Slowest relaxation of a stirred mixture of 4 species

N particles react by
2A ⇌ C + D, k = 9 forward, 1 back
A + B ⇌ 2D, k = 9 forward, 1 back
A + C ⇌ A + D, k = 1 forward, 1 back
A + C ⇌ B + D, k = 1 forward, 1 back
A + D ⇌ 2D, k = 3 forward, 1 back
B + C ⇌ C + D, k = 3 forward, 1 back
B + D ⇌ 2D, k = 3 forward, 1 back
at rates k·nn′/N, or k·n(n − 1)/N for like reactants. Bound the master equation's least nonzero decay rate Δ, over all compositions, as N → ∞.

All bounds are rounded outwards (lower ones down, upper ones up). The percentage width comes from the printed bounds.

Write dp/dt = −Hp/N. Detailed balance holds at A:B:C:D = 1:1:3:3, so H is similar to a sum of positive terms hᵢⱼ, one for each pair of particles. Two particles: H = [[18,0,−1], [0,3,−1], [−18,−3,2]] on AA,BC,CD; H = [[9,0,0,0,−2], [0,2,−1,−1,0], [0,−1,4,0,−2], [0,−1,0,4,−2], [−9,0,−3,−3,6]] on AB,AC,AD,BD,DD; and H = 0 on any other pair. So a pair term has norm at most 19.067.

Upper bounds. The fractions obey a′ = −18a² − 9ab − ac − 3ad + bd + 2cd + 2d², b′ = −9ab + ac − 3bc − 4bd + cd + 2d², c′ = 9a² − 2ac + ad + bd − cd, d′ = 9a² + 18ab + 2ac + 2ad + 3bc + 2bd − 2cd − 4d². Near an equilibrium, linear observables are eigenfunctions up to an error of order 1/√N, so each nonzero eigenvalue x of the linearized dynamics is at least Δ. Among the species present, its matrix is minus the Jacobian. For absent species it is instead minus the rate matrix of one such particle in that background, which counts as lost when a reaction leaves two of them. For example, by composition A:B:C:D,
0:1:0:0 has [[9,0,0,0], [0,0,0,0], [0,0,3,0], [0,0,0,4]], x(x − 3)(x − 4)(x − 9) = 0, so Δ ≤ 3.
0:0:1:0 has [[2,0,0,0], [0,3,0,−1], [0,0,0,0], [0,−3,0,2]], x(x − 2)(x² − 5x + 3) = 0, so Δ ≤ (5 − √13)/2 ≤ 0.6973.
1:1:3:3 has [[57,6,−5,−16], [6,30,−1,−11], [−15,−3,5,1], [−48,−33,1,26]]/8, x(64x³ − 944x² + 3291x − 2043) = 0, so Δ ≤ 0.7904.

Lower bounds. H² sums products of pair terms that coincide (≥ 0), share one particle (T) or are disjoint (R ≥ 0). If T + tR ≥ κH for n particles and some fixed t, averaging over the n-subsets of N particles gives T + tR(n − 3)/(N − 3) ≥ κH(N − 2)/(n − 2). For large N the left side is at most H², so Δ ≥ κ/(n − 2).

Lower bounds on Δ as n grows. Knabe's version uses only the n-particle gap ε and the pair term's norm, and the other columns are κ/(n − 2):
n | largest matrix | gap ε of H ≥ | Knabe (ε − 19.067)/(n − 2) | t = 0 | t = 1 | t = 100 | seconds
3 | 18 | 0.313 | none | fails (≈ −7.7) | fails (≈ −7.7) | fails (≈ −7.7) | 0.04
4 | 33 | 0.699 | none | fails (≈ −4.8) | fails (≈ −4.4) | fails (≈ −1.3) | 0.03
5 | 54 | 1.13 | none | fails (≈ −3.6) | fails (≈ −3.1) | fails (≈ −0.28) | 0.04
7 | 118 | 2.111 | none | fails (≈ −2.5) | fails (≈ −1.9) | 0.338 | 0.07
10 | 284 | 3.836 | none | fails (≈ −1.7) | fails (≈ −1.1) | 0.609 | 0.3

So 0.609 ≤ Δ ≤ 0.6973, a width of 13% of the upper bound. A worst state (uncertified) at n = 10, t = 100 has mean composition 2:5:81:12%, against 0:0:100:0% for the best equilibrium above.